Lower bounds from spin-reflection positivity for a C₁₂H₁₀ hydrocarbon with one square and one hexagon in the Hubbard model

The molecule is C₁₂H₁₀, with the SMILES C=Cc1ccc(C2=CC=C2)cc1. Its 12 carbons, numbered in that order, have one π orbital each, and the 13 bonds are 1–2–…–10, 11–12, 3–12, 6–11 and 7–10. The Hamiltonian is H = −Σ tᵢⱼhᵢⱼ + U Σ nᵢ↑nᵢ↓, where hᵢⱼ = Σσ (c†ᵢσ cⱼσ + h.c.) hops along a bond. The hopping tᵢⱼ is 1.1 on 1–2, 0.9 on 2–3 and 6–7, and 1 on the other bonds, with U = 3.

E(M) is the lowest energy of this finite lattice model with 12 π electrons and Sᶻ = M, that is, with total spin at least M. We certify these energies and the spin gap.

Bounds are rounded outwards (lower ones down, upper ones up), unless marked ≈. Differences and percentages come from the printed numbers, and errors marked < are rounded up.

Atoms 1, 3, 5, 7, 9 and 11 form one sublattice, against six in the other, and we start from half the difference, M = 0. Exchange particles and holes for the down spins, with a sign on one sublattice. A state becomes a 924×924 matrix W, indexed by the occupations a of six up electrons and b of six down holes. H acts as L(W) = TW + WT + D∘W, where T is the spinless hopping, ∘ multiplies entries, and D(a, b) = 18 − 3a·b. The cross term is minus a Gram matrix.

Replacing a Hermitian W by |W| can't raise that term and changes no other, so some lowest state has W₀ ⪰ 0 (Lieb). If W ≻ 0 and L(W) ⪰ eW, then E(0) tr(W₀W) = tr(W₀L(W)) ≥ e tr(W₀W). This matrix form of Barta's bound needs only 924×924 factorizations for 853,776 amplitudes. The Hückel levels are ±2.291, ±1.982, ±1.418, ±1, ±0.800 and 0 (twice). W = 1 has L(W) = 2T, so the lowest six give e ≈ 2×(−7.491) = −14.982. The best determinant found gives −7.34455 and a converged Lanczos vector −8.55971. Errors below are measured from the latter, as shares of the correlation energy between the two, 1.21516.

The matrix exp(−βT) is a projected spin-density-wave state, and multiplying its entries by exp(−gD), a Gutzwiller factor, keeps it positive. With tr W² = 1 and δ = 10⁻⁷ added to the diagonal, the largest e and the Rayleigh quotient bracket E(0) (a dash is below −100):

β | g = 0 | g = 0.05 | g = 0.1 | g = 0.2 | g = 0.3
0.3 | [−10.6, −5.9] | [−11.0, −5.4] | [−11.4, −4.9] | [−12.1, −3.9] | [−12.7, −3.0]
0.5 | [−12.8, −7.2] | [−9.7, −7.0] | [−10.0, −6.6] | [−10.9, −5.7] | [−11.7, −4.6]
0.7 | [−45, −7.61] | [−14.8, −7.72] | [−9.30, −7.60] | [−10.1, −6.8] | [−11.0, −5.7]
1.5 | [–, −7.0] | [−52, −7.75] | [−22, −8.19] | [−10.1, −8.28] | [−10.4, −7.57]
3 | [–, −6.6] | [−68, −7.4] | [−33, −8.06] | [−21, −8.40] | [−16.5, −7.87]
10 | [–, −6.5] | [–, −7.4] | [–, −8.02] | [–, −8.37] | [–, −7.87]

The best lower bound here, at β = 0.7 and g = 0.1, errs by 61%, and the best upper bound, at β = 3 and g = 0.2, by 13%. The latter state's own lower bound is worse than that of W = 1. Lanczos vectors grown from W = 1 needn't be positive, so δ is tuned for their lower bounds.

steps | least eigenvalue of W | δ | E(0) ≥ | error | E(0) ≤ | error
4 | −0.02 | 0.1 | −11.38 | 232% | −6.923 | 135%
8 | −0.01 | 0.1 | −10.20 | 135% | −8.279 | 23%
12 | −0.007 | 0.1 | −11.58 | 249% | −8.531 | 2.4%
16 | −7×10⁻⁴ | 0.01 | −10.86 | 189% | −8.5578 | 0.16%
24 | −10⁻⁵ | 10⁻⁴ | −8.90 | 28% | −8.55970 | 0.00082%
32 | −9×10⁻⁸ | 10⁻⁵ | −8.573 | 1.1% | −8.55971 | <0.0009%

After 80 Lanczos steps, W's eigenvalues begin 0.593, 0.593, 0.194, 0.194 and 0.164, and four of the 924 are below 10⁻⁷. With δ = 10⁻⁹ it proves −8.55972 ≤ E(0) ≤ −8.55971, in 9.9 s. Other sectors go the same way.

M | size of W | free electrons | E(M) ≥ | E(M) ≤ | E(M) − E(M − 1)
0 | 924 | −14.982 | −8.5598 | −8.5597 | –
1 | 792 | −14.982 | −8.3539 | −8.3538 | [0.2058, 0.2060]
2 | 495 | −13.382 | −7.4160 | −7.4159 | [0.9378, 0.9380]
3 | 220 | −11.382 | −6.2634 | −6.2633 | [1.1525, 1.1527]
4 | 66 | −8.546 | −4.6389 | −4.6388 | [1.6244, 1.6246]
5 | 12 | −4.582 | −2.4624 | −2.4623 | [2.1764, 2.1766]
6 | 1 | 0.000 | 0.0000 | 0.0000 | [2.4623, 2.4624]

So the ground state is a singlet, and the lowest state of higher spin is 0.2058 to 0.2060 above it, against 0.000 for free electrons.